A sum of squares for a multi-spin Ising model in a transverse field on an infinite decorated chain of three sites per cell

Each site has a spin ½ with Pauli matrices X, Y, Z, and a string is a product of these. H is the sum of h over all shifts of the site numbers by multiples of 3. Enclose the ground-state energy per cell, e₀, for
  (a) h = Z₁Z₂Z₃ + Z₁Z₃Z₄Z₅ − 2X₁ − 2X₂ − 2X₃
  (b) h = Z₁Z₂Z₃ + Z₁Z₃Z₄Z₅ − 2X₁ − 2X₂ − 4X₃
  (c) h = 3Z₁Z₂Z₃ + 2Z₁Z₃Z₄Z₅ − 5X₁ − X₂ − X₃

Bounds are rounded outwards (lower ones down, upper ones up). Unless stated otherwise, percentages come from the rounded numbers as printed.

(a) Giving each term its own lowest eigenvalue, e₀ ≥ −8. The aim is to write the energy as a constant plus squares A†A, whose means cannot be negative. H is unchanged by shifts. Average the ground state over them, and write ≃ between operators that then have equal means. In A†A, two strings with real coefficients leave a cross term only if they commute, and a relative factor i reverses that. Take
  A₁ = 6 − 6X₃ − Z₁Z₃Z₆
    A₁² = 73 − 72X₃ − 12Z₁Z₃Z₆
  A₂ = 4 + Z₁Z₃Z₄Z₅ + Z₄Z₅Z₆ − 2X₄ − 2X₅
    A₂² = 26 + 8Z₁Z₃Z₄Z₅ + 8Z₄Z₅Z₆ − 16X₄ − 16X₅ + 2Z₁Z₃Z₆ + 8X₄X₅ ≃ 26 + 8Z₁Z₃Z₄Z₅ + 8Z₁Z₂Z₃ − 16X₁ − 16X₂ + 2Z₁Z₃Z₆ + 8X₁X₂
Let W = A₁² + 6A₂², and compare it with the energy term by term:
operator | coefficient in W | in 48h
Z₁Z₂Z₃ | 6·8 = 48 | 48
Z₁Z₃Z₄Z₅ | 6·8 = 48 | 48
X₁ | 6·(−16) = −96 | −96
X₂ | 6·(−16) = −96 | −96
X₃ | −72 | −96
Z₁Z₃Z₆ | −12 + 6·2 = 0 | 0
X₁X₂ | 6·8 = 48 | 0
1 | 73 + 6·26 = 229 | 0
So 48h ≃ W − 229 − 24X₃ − 48X₁X₂. As ⟨W⟩ ≥ 0 and no string's mean exceeds 1 in size, e₀ ≥ (−229 − 24 − 48)/48 = −301/48 ≥ −6.2709.

For an upper bound, take the state (unnormalized, with Z = 1 on ↑), repeated every three sites:
  5|↑↑↑⟩ + 6|↑↑↓⟩ + 6|↑↓↑⟩ + 5|↑↓↓⟩ + 6|↓↑↑⟩ + 5|↓↑↓⟩ + 5|↓↓↑⟩ + 6|↓↓↓⟩ on sites 1, 2 and 3, with ⟨X₁⟩ = ⟨X₂⟩ = ⟨X₃⟩ = 60/61, ⟨Z₁Z₂⟩ = ⟨Z₁Z₃⟩ = 0, ⟨Z₁Z₂Z₃⟩ = −11/61
A term's mean is the product of its parts' means in the blocks. This gives ⟨h⟩ = −11/61 − 2·(60/61) − 2·(60/61) − 2·(60/61) = −371/61 ≤ −6.0819.

Hence −6.2709 ≤ e₀ ≤ −6.0819, a gap of 3.1% of the trial energy's depth below the spectrum's mean (at 0). A ring of 12 sites gives −6.147 (uncertified). Of the unrounded lower bound's slack in that ring, in shares rounded to add up, the squares in turn hold 37%, 47%, and the leftover terms 16%.

(b) Term by term, e₀ ≥ −10. Average as before. Take
  A₁ = 6 + Z₁Z₂Z₃ + Z₁Z₃Z₄Z₅ − 2X₁ − 4X₃
    A₁² = 58 + 12Z₁Z₂Z₃ + 12Z₁Z₃Z₄Z₅ − 24X₁ − 48X₃ + 2Z₂Z₄Z₅ + 16X₁X₃
  A₂ = 6 − 6X₂ − Z₂Z₄Z₅
    A₂² = 73 − 72X₂ − 12Z₂Z₄Z₅
Let W = 6A₁² + A₂²:
operator | in W | in 72h
Z₁Z₂Z₃ | 6·12 = 72 | 72
Z₁Z₃Z₄Z₅ | 6·12 = 72 | 72
X₁ | 6·(−24) = −144 | −144
X₂ | −72 | −144
X₃ | 6·(−48) = −288 | −288
Z₂Z₄Z₅ | 6·2 − 12 = 0 | 0
X₁X₃ | 6·16 = 96 | 0
1 | 6·58 + 73 = 421 | 0
So 72h ≃ W − 421 − 72X₂ − 96X₁X₃. Thus e₀ ≥ (−421 − 72 − 96)/72 = −589/72 ≥ −8.1806.

For an upper bound, take the state, repeated every three sites:
  6|↑↑↑⟩ + 7|↑↑↓⟩ + 7|↑↓↑⟩ + 6|↑↓↓⟩ + 7|↓↑↑⟩ + 6|↓↑↓⟩ + 6|↓↓↑⟩ + 7|↓↓↓⟩ on sites 1, 2 and 3, with ⟨X₁⟩ = ⟨X₂⟩ = ⟨X₃⟩ = 84/85, ⟨Z₁Z₂⟩ = ⟨Z₁Z₃⟩ = 0, ⟨Z₁Z₂Z₃⟩ = −13/85
This gives ⟨h⟩ = −13/85 − 2·(84/85) − 2·(84/85) − 4·(84/85) = −137/17 ≤ −8.0588.

Hence −8.1806 ≤ e₀ ≤ −8.0588, a gap of 1.5% of the trial energy's depth below the spectrum's mean (at 0). A ring of 12 sites gives −8.113. The squares hold 36%, 34%, and the leftover terms 30%.

(c) Term by term, e₀ ≥ −12. Average as before. Take
  A₁ = 6Z₄Z₅Z₆ + 4X₄ − 6iZ₄Z₅Y₆ − 3iZ₁Z₃Y₄Z₅
    A₁†A₁ = 97 − 72X₆ − 36Z₁Z₃X₄Z₆ − 48Y₄Z₅Y₆ + 24Z₁Z₃Z₄Z₅ ≃ 97 − 72X₃ − 36Z₁Z₃X₄Z₆ − 48Y₁Z₂Y₃ + 24Z₁Z₃Z₄Z₅
  A₂ = X₁ − X₂ − iY₁Z₂Z₃ + iZ₁Y₂Z₃
    A₂†A₂ = 4 − 4X₁X₂ + 4Z₁Z₂Z₃ + 4Y₁Y₂Z₃
  A₃ = 10 + 3Z₁Z₃Z₄Z₅ + 3Z₄Z₅Z₆ − 8X₄ − 2X₅ + 2iY₄Z₅Z₆ − iZ₄Z₅Y₆
    A₃†A₃ = 191 + 60Z₁Z₃Z₄Z₅ + 92Z₄Z₅Z₆ − 148X₄ − 40X₅ + 18Z₁Z₃Z₆ + 12Z₁Z₃X₄Z₆ − 6X₆ + 32X₄X₅ + 16Y₄Z₅Y₆ − 8Y₄Y₅Z₆ + 4Z₄Y₅Y₆ − 4X₄X₆ ≃ 191 + 60Z₁Z₃Z₄Z₅ + 92Z₁Z₂Z₃ − 148X₁ − 40X₂ + 18Z₁Z₃Z₆ + 12Z₁Z₃X₄Z₆ − 6X₃ + 32X₁X₂ + 16Y₁Z₂Y₃ − 8Y₁Y₂Z₃ + 4Z₁Y₂Y₃ − 4X₁X₃
  A₄ = 9 + 2Z₁Z₃Z₄Z₅ − 8X₁ − X₃ + 4iZ₁Y₂Z₃ − 3Z₁Z₃Z₆
    A₄†A₄ = 175 + 36Z₁Z₃Z₄Z₅ − 144X₁ − 18X₃ − 54Z₁Z₃Z₆ − 12Z₄Z₅Z₆ + 16X₁X₃ − 64Y₁Y₂Z₃ − 8Z₁Y₂Y₃ ≃ 175 + 36Z₁Z₃Z₄Z₅ − 144X₁ − 18X₃ − 54Z₁Z₃Z₆ − 12Z₁Z₂Z₃ + 16X₁X₃ − 64Y₁Y₂Z₃ − 8Z₁Y₂Y₃
Let W = A₁†A₁ + 24A₂†A₂ + 3A₃†A₃ + A₄†A₄:
operator | in W | in 120h
Z₁Z₂Z₃ | 24·4 + 3·92 − 12 = 360 | 360
Z₁Z₃Z₄Z₅ | 24 + 3·60 + 36 = 240 | 240
X₁ | 3·(−148) − 144 = −588 | −600
X₂ | 3·(−40) = −120 | −120
X₃ | −72 + 3·(−6) − 18 = −108 | −120
Z₁Z₃X₄Z₆ | −36 + 3·12 = 0 | 0
Y₁Z₂Y₃ | −48 + 3·16 = 0 | 0
X₁X₂ | 24·(−4) + 3·32 = 0 | 0
Y₁Y₂Z₃ | 24·4 + 3·(−8) − 64 = 8 | 0
Z₁Z₃Z₆ | 3·18 − 54 = 0 | 0
Z₁Y₂Y₃ | 3·4 − 8 = 4 | 0
X₁X₃ | 3·(−4) + 16 = 4 | 0
1 | 97 + 24·4 + 3·191 + 175 = 941 | 0
So 120h ≃ W − 941 − 12X₁ − 12X₃ − 8Y₁Y₂Z₃ − 4Z₁Y₂Y₃ − 4X₁X₃. Thus e₀ ≥ (−941 − 12 − 12 − 8 − 4 − 4)/120 = −8.175.

For an upper bound, start from the state with X₁ = X₂ = X₃ = 1, repeated every three sites. With c = cos θ and s = sin θ, U = exp(iθG/2) has U†PU = cP + i·sPG if P anticommutes with G. Apply U, with all its repeats, in turn for
  G = Z₁Z₂Y₃, c₁ = 12/13, s₁ = −5/13
  G = Z₁Z₃Z₄Y₅, c₂ = 40/41, s₂ = −9/41
Only products of the fixed strings have nonzero means in the starting state, so ⟨Z₁Z₂Z₃⟩ = s₁c₂ = −200/533, ⟨Z₁Z₃Z₄Z₅⟩ = c₁s₂ = −108/533, ⟨X₁⟩ = c₁c₂² = 19200/21853, ⟨X₂⟩ = ⟨X₃⟩ = c₁c₂ = 480/533. This gives ⟨h⟩ = 3·(−200/533) + 2·(−108/533) − 5·(19200/21853) − 480/533 − 480/533 ≤ −7.7250.

Hence −8.175 ≤ e₀ ≤ −7.7250, a gap of 5.8% of the trial energy's depth below the spectrum's mean (at 0). A ring of 12 sites gives −7.851. The squares hold 15%, 1%, 36%, 20%, and the leftover terms 28%.